Both bounds from the moments of r₁₂: masses 2 and 1 with the repulsion 1/(20r)

In the 3D continuum, two particles around a fixed centre have, in scaled units,
H = p₁²/4 + p₂²/2 − 1/r₁ − 1/r₂ + V, with V = 1/(20r₁₂).
Bound the lowest energy E.

Final and intermediate bounds are rounded outwards (lower ones down, upper ones up), with their terms rounded in the safe direction and Δ down. Gaps come from the printed bounds.

1. The bare state. Without V the ground state is φ = exp(−2r₁ − r₂), at −3/2, and the next level is 3/8 higher. That alone gives E ≥ −1.5. Convolving the two clouds gives u = r₁₂ the density −(128u/27 − 64u²/9)e^(−2u) + (128u/27 + 32u²/9)e^(−4u), so
⟨1/u⟩ = 22/27, ⟨u⟩ = 185/108, ⟨u²⟩ = 15/4, ⟨u³⟩ = 1439/144, ⟨u⁴⟩ = 1005/32, ⟨u⁵⟩ = 43705/384.

2. Lower bounds. For any f(u), write ⟨f⟩φ as fφ plus a part orthogonal to φ. A state's overlap with the first is limited by its ⟨V⟩, and with the second by its excitation energy, through Cauchy–Schwarz. So E ≥ −3/2 + Δ whenever 0 < Δ < 3/8 and ⟨f⟩²/Δ ≥ ⟨f²/V⟩ + Var f/(3/8 − Δ).
f = 1 is Bazley's choice: ⟨1/V⟩ ≤ 34.260 allows Δ = 0.02918, so E ≥ −1.47082.
f = 1 − 0.22u: f² = 1 − 0.44u + 0.0484u², ⟨f⟩ ≥ 0.62314, ⟨f²/V⟩ ≤ 10.933 and Var f ≤ 0.03949. As 0.62314²/0.03514 ≥ 10.933 + 0.03949/(3/8 − 0.03514), E ≥ −1.46486.
f = 1 − 0.44u + 0.054u²: f² = 1 − 0.88u + 0.3016u² − 0.04752u³ + 0.002916u⁴, ⟨f⟩ ≥ 0.44879, ⟨f²/V⟩ ≤ 5.3266 and Var f ≤ 0.03889. As 0.44879²/0.03701 ≥ 5.3266 + 0.03889/(3/8 − 0.03701), E ≥ −1.46299.

3. Upper bounds. The trial state g(u)φ lies ⟨(3/4)g′² + Vg²⟩/⟨g²⟩ above −3/2.
g = 1: E ≤ −3/2 + 0.040741 ≤ −1.45925.
g = 1 + 0.03u: g² = 1 + 0.06u + 0.0009u² and g′² = 0.0009, so E ≤ −3/2 + (0.000675 + 0.043818)/1.1061 ≤ −1.45977.
A quadratic term would gain less than 0.00007 (uncertified).

Result: −1.46299 ≤ E ≤ −1.45977. Relative to the trial energy's rise above step 1, 0.04023, the gaps are 27.5% (constant f), 12.7% (linear f) and 8.0% (quadratic f). A large basis gives −1.45988 (uncertified), 0.00311 above the lower bound and 0.00011 below the upper.